Anticommutators of three-fermion operators for the Hubbard model on a graph of six sites and seven bonds

The number of electrons is free. H is the hopping below for each spin, plus U(n↑ − ½)(n↓ − ½) on each site. Enclose the lowest eigenvalue E₀ for
  (a) the hopping (−c₁†c₂ − 4c₂†c₃ − 2c₃†c₄ − 2c₃†c₅ − 4c₄†c₅ − 2c₄†c₆ − 2c₅†c₆ + h.c.), with U = 16, 16, 24, 16, 16, 16 site by site
  (b) the hopping (−2c₁†c₂ − c₂†c₃ − 2c₃†c₄ − 2c₃†c₅ − 2c₄†c₅ − c₄†c₆ − c₅†c₆ + h.c.), with U = 24, 16, 16, 24, 24, 24 site by site
  (c) the hopping (−2c₁†c₂ − 4c₂†c₃ − 2c₃†c₄ − 2c₃†c₅ − c₄†c₅ − 4c₄†c₆ − 4c₅†c₆ + h.c.), with U = 16, 16, 8, 16, 16, 8 site by site
  (d) the hopping (−c₁†c₂ − 4c₂†c₃ − c₃†c₄ − c₃†c₅ − c₄†c₅ − 3c₄†c₆ − 3c₅†c₆ + h.c.), with U = 8, 32, 8, 8, 8, 8 site by site

Bounds are rounded outwards (lower ones down, upper ones up). Percentages come from the rounded numbers as printed.

(a) For the annihilator χ of one site and spin, let ζ = 2n − 1 for the opposite spin there. Let η be (U/8)ζχ plus each neighbour's annihilator times a share of that bond's hopping. Then η†η + ηη† is the number r², the sum of the squared coefficients. With A = rχ + η and B = rχ − η, A†A + BB† = 2r(r + K), where K is the site's shares of the bonds plus half its interaction. So K ≥ −r. Take
  at c₁, η = 2ζc₁ − (1/2)c₂, r² = 4 + 1/4 = 17/4
  at c₂, η = 2ζc₂ − (1/2)c₁ − (3/2)c₃, r² = 4 + 1/4 + 9/4 = 13/2
  at c₃, η = 3ζc₃ − (5/2)c₂ − c₄ − c₅, r² = 9 + 25/4 + 1 + 1 = 69/4
  at c₄, η = 2ζc₄ − c₃ − 2c₅ − c₆, r² = 4 + 1 + 4 + 1 = 10
  at c₅, η = 2ζc₅ − c₃ − 2c₄ − c₆, r² = 4 + 1 + 4 + 1 = 10
  at c₆, η = 2ζc₆ − c₄ − c₅, r² = 4 + 1 + 1 = 6
Each bond's two shares add up to its hopping, so H is the sum of the K over sites and spins, and E₀ ≥ −2(√17/2 + √26/2 + √69/2 + √10 + √10 + √6) = −2√6 − 4√10 − √17 − √26 − √69 ≥ −35.0769.

For an upper bound, use a product of dimers, between which hopping has mean 0. A dimer with hopping t and repulsions U and U′ has the ground-state energy −√(4t² + (U + U′)²/16), and a lone electron has −U/4. Take the dimers 2–3 and 4–5, and one electron on each remaining site. Then E₀ ≤ −√(64 + 100) − √(64 + 64) − 4 − 4 = −8 − 8√2 − 2√41 ≤ −32.1199.

Hence −35.0769 ≤ E₀ ≤ −32.1199, a gap of 48% of the trial energy's depth below the level of separate atoms (at −26). Numerically (uncertified) E₀ ≈ −33.0790, so the lower bound has 68% of the slack.

(b) Take
  at c₁, η = 3ζc₁ − c₂, r² = 9 + 1 = 10
  at c₂, η = 2ζc₂ − c₁ − (1/2)c₃, r² = 4 + 1 + 1/4 = 21/4
  at c₃, η = 2ζc₃ − (1/2)c₂ − c₄ − c₅, r² = 4 + 1/4 + 1 + 1 = 25/4
  at c₄, η = 3ζc₄ − c₃ − c₅ − (1/2)c₆, r² = 9 + 1 + 1 + 1/4 = 45/4
  at c₅, η = 3ζc₅ − c₃ − c₄ − (1/2)c₆, r² = 9 + 1 + 1 + 1/4 = 45/4
  at c₆, η = 3ζc₆ − (1/2)c₄ − (1/2)c₅, r² = 9 + 1/4 + 1/4 = 19/2
So E₀ ≥ −2(√10 + √21/2 + 5/2 + 3√5/2 + 3√5/2 + √38/2) = −5 − 6√5 − 2√10 − √21 − √38 ≥ −35.4880.

Take the dimers 1–2, 3–5 and 4–6. Then E₀ ≤ −√(16 + 100) − √(16 + 100) − √(4 + 144) = −4√29 − 2√37 ≤ −33.7061.

Hence −35.4880 ≤ E₀ ≤ −33.7061, a gap of 104% of the trial energy's depth below the level of separate atoms (at −32). Numerically E₀ ≈ −34.2267, so the lower bound has 71% of the slack.

(c) Take
  at c₁, η = 2ζc₁ − c₂, r² = 4 + 1 = 5
  at c₂, η = 2ζc₂ − c₁ − (5/2)c₃, r² = 4 + 1 + 25/4 = 45/4
  at c₃, η = ζc₃ − (3/2)c₂ − c₄ − c₅, r² = 1 + 9/4 + 1 + 1 = 21/4
  at c₄, η = 2ζc₄ − c₃ − (1/2)c₅ − 2c₆, r² = 4 + 1 + 1/4 + 4 = 37/4
  at c₅, η = 2ζc₅ − c₃ − (1/2)c₄ − 2c₆, r² = 4 + 1 + 1/4 + 4 = 37/4
  at c₆, η = ζc₆ − 2c₄ − 2c₅, r² = 1 + 4 + 4 = 9
So E₀ ≥ −2(√5 + 3√5/2 + √21/2 + √37/2 + √37/2 + 3) = −6 − 5√5 − √21 − 2√37 ≥ −33.9285.

Take the dimers 2–3 and 4–6, and one electron on each remaining site. Then E₀ ≤ −√(64 + 36) − √(64 + 36) − 4 − 4 = −28.

Hence −33.9285 ≤ E₀ ≤ −28, a gap of 74% of the trial energy's depth below the level of separate atoms (at −20). Numerically E₀ ≈ −30.8047, so the lower bound has 53% of the slack.

(d) Take
  at c₁, η = ζc₁, r² = 1
  at c₂, η = 4ζc₂ − c₁ − 3c₃, r² = 16 + 1 + 9 = 26
  at c₃, η = ζc₃ − c₂ − (1/2)c₄ − (1/2)c₅, r² = 1 + 1 + 1/4 + 1/4 = 5/2
  at c₄, η = ζc₄ − (1/2)c₃ − (1/2)c₅ − c₆, r² = 1 + 1/4 + 1/4 + 1 = 5/2
  at c₅, η = ζc₅ − (1/2)c₃ − (1/2)c₄ − c₆, r² = 1 + 1/4 + 1/4 + 1 = 5/2
  at c₆, η = ζc₆ − 2c₄ − 2c₅, r² = 1 + 4 + 4 = 9
So E₀ ≥ −2(1 + √26 + √10/2 + √10/2 + √10/2 + 3) = −8 − 3√10 − 2√26 ≥ −27.6849.

Take the dimers 2–3 and 4–6, and one electron on each remaining site. Then E₀ ≤ −√(64 + 100) − √(36 + 16) − 2 − 2 = −4 − 2√13 − 2√41 ≤ −24.0173.

Hence −27.6849 ≤ E₀ ≤ −24.0173, a gap of 61% of the trial energy's depth below the level of separate atoms (at −18). Numerically E₀ ≈ −25.8425, so the lower bound has 50% of the slack.